Stability against breakup of charges (+1, −1, −2, +2) of masses (10, 1.5, 1.5, 1)

Four point charges move in continuous three-dimensional space, with H = Σ pᵢ²/2mᵢ + Σᵢ<ⱼ qᵢqⱼ/rᵢⱼ and ħ = 1. Particles 1 to 4 have charges +1, −1, −2, +2 and masses 10, 1.5, 1.5, 1. E is the bottom of the spectrum, at zero total momentum. Labels such as 12 name groups of particles. Is there a bound state, and by how much?

All bounds are rounded outwards (lower ones down, upper ones up), with T and the required −V rounded up. Percentages come from the printed numbers and, except the first trial function's, are rounded down.

By the HVZ theorem the continuum starts at the lowest breakup into two fragments. A trial energy proves binding only against lower bounds on those. A fragment with no attraction counts as 0, and a pair with attraction −g/r and ν = 1/mᵢ + 1/mⱼ has −g²/(2ν). Triples are bounded below by a verified local energy (Barta) or by their pairs. Upper bounds come from Gaussians or from their own breakups. Rounded outwards:
12: g = 1, ν = 23/30, energy [−0.6522, −0.6521]
13: g = 2, ν = 23/30, energy [−2.6087, −2.6086]
24: g = 2, ν = 5/3, energy −1.2
34: g = 4, ν = 5/3, energy −4.8
123: [−2.6123, −2.6086], not shown to be below its pair 13
124: [−1.2022, −1.2000], not shown to be below its pair 24
134: [−4.9061, −4.8932], at least 1.9% below its pair 34
234: [−4.8082, −4.8000], not shown to be below its pair 34

The breakups are:
fragments | their charges | energy
12 + 34 | 0, 0 | [−5.4522, −5.4521]
134 + 2 | +1, −1 | [−4.9061, −4.8932]
234 + 1 | −1, +1 | [−4.8082, −4.8000]
13 + 24 | −1, +1 | [−3.8087, −3.8086]
123 + 4 | −2, +2 | [−2.6123, −2.6086]
124 + 3 | +2, −2 | [−1.2022, −1.2000]
14 + 23 | +3, −3 | 0
The lowest is 12 + 34.

A first trial function is exp(−Σ aᵢⱼrᵢⱼ²), with a₁₂ = 0.48, a₁₃ = 0.013, a₂₄ = 0.0027, a₃₄ = 1.6 and the rest zero. Its kinetic energy is (3/2)Σaν ≈ (3/2)(0.48 × 23/30 + 0.013 × 23/30 + 0.0027 × 5/3 + 1.6 × 5/3) ≈ 4.57. Each ⟨1/r⟩ is √(8/(πΩ)), where Ω is the pair's resistance in a network of conductances aᵢⱼ: Ω₁₂ = 2.074, Ω₁₃ = 63.77, Ω₁₄ = 64.18, Ω₂₃ = 65.14, Ω₂₄ = 65.54, Ω₃₄ = 0.6241. The potential energy is −1.108 − 2 × 0.1998 + 2 × 0.1992 + 2 × 0.1977 − 2 × 0.1971 − 4 × 2.020 ≈ −9.19. The total, about −4.62, is 15% short of −5.4522.

Sums of such Gaussians, with every aᵢⱼ locally optimized as a random search adds terms, under a growing cap on their widths, give in ball arithmetic the upper bounds U. Margins are relative, and rounded down.
Gaussians | U | margin below −5.4522 | seconds
1 | −4.62 | −15.3% | 0.05
3 | −5.32 | −2.43% | 0.2
8 | −5.43 | −0.408% | 0.5
20 | −5.4505 | −0.0312% | 1.1
60 | −5.5155 | 1.16% | 2.5
200 | −5.5190 | 1.22% | 9.8

U first passes −5.4522 with 60 Gaussians. The system is bound, by at least 0.0668. A separate splitting of H into triples gives E ≥ −5.864, so the binding energy is at most 0.412.

In the last trial state (⟨1/r⟩ is rounded so as to raise the energy, and ⟨r⟩ is uncertified):
pairs | qᵢqⱼ | ⟨1/r⟩ | ⟨r⟩ | ⟨r⟩ of the pair alone
12 | −1 | 1.1596 | 1.27 | 1.15
13 | −2 | 1.4369 | 1.31 | 0.575
14 | +2 | 0.96594 | 1.49 | –
23 | +2 | 0.74239 | 1.84 | –
24 | −2 | 0.81248 | 1.84 | 1.25
34 | −4 | 2.1990 | 0.701 | 0.625
Its potential energy is thus V ≤ −11.037, and its kinetic energy is found to be T ≤ 1.7683/m₁ + 0.75239/m₂ + 3.3832/m₃ + 2.5852/m₄. For other masses the same state, best dilated, gives E ≤ −V²/(4T). That proves binding if it's below each breakup whose fragments don't have opposite charges, since a 1/r tail binds any that do. For example:
change | T | E ≤ | those breakups ≥ | verdict
m₁ × 0.8 | 5.5633 | −5.474 | −5.432 (12 + 34) | bound
m₁ × 1.25 | 5.4838 | −5.553 | −5.470 (12 + 34) | bound
m₂ × 0.8 | 5.6445 | −5.395 | −5.336 (12 + 34) | bound
m₂ × 1.25 | 5.4188 | −5.620 | −5.590 (12 + 34) | bound
m₃ × 0.8 | 6.0830 | −5.006 | −5.016 (12 + 34) | undecided
m₃ × 1.25 | 5.0680 | −6.009 | −5.870 (12 + 34) | bound
m₄ × 0.8 | 6.1654 | −4.939 | −4.827 (12 + 34) | bound
m₄ × 1.25 | 5.0021 | −6.088 | −6.107 (12 + 34) | undecided
At the original masses it's enough that −V ≥ 10.972 > √(4 × 5.5191 × 5.4522). The repulsions add up to at most 3.417 and can only raise thresholds, so they could all be 1.9% stronger.

Suppose that only one level of the trial state's symmetry lay below ρ = −5.4522, which isn't proved. With the state's variance of 1.13 and ρ − U ≥ 0.0668, Temple's inequality would give E ≥ −5.51904 − 1.13/0.0668 ≥ −22.5, no better than −5.864. A further calculation, which weights the residual by the inverse kinetic energy (Lehmann and Goerisch), would give −5.5420. Without the hypothesis, this shows only that some level lies between that value and ρ.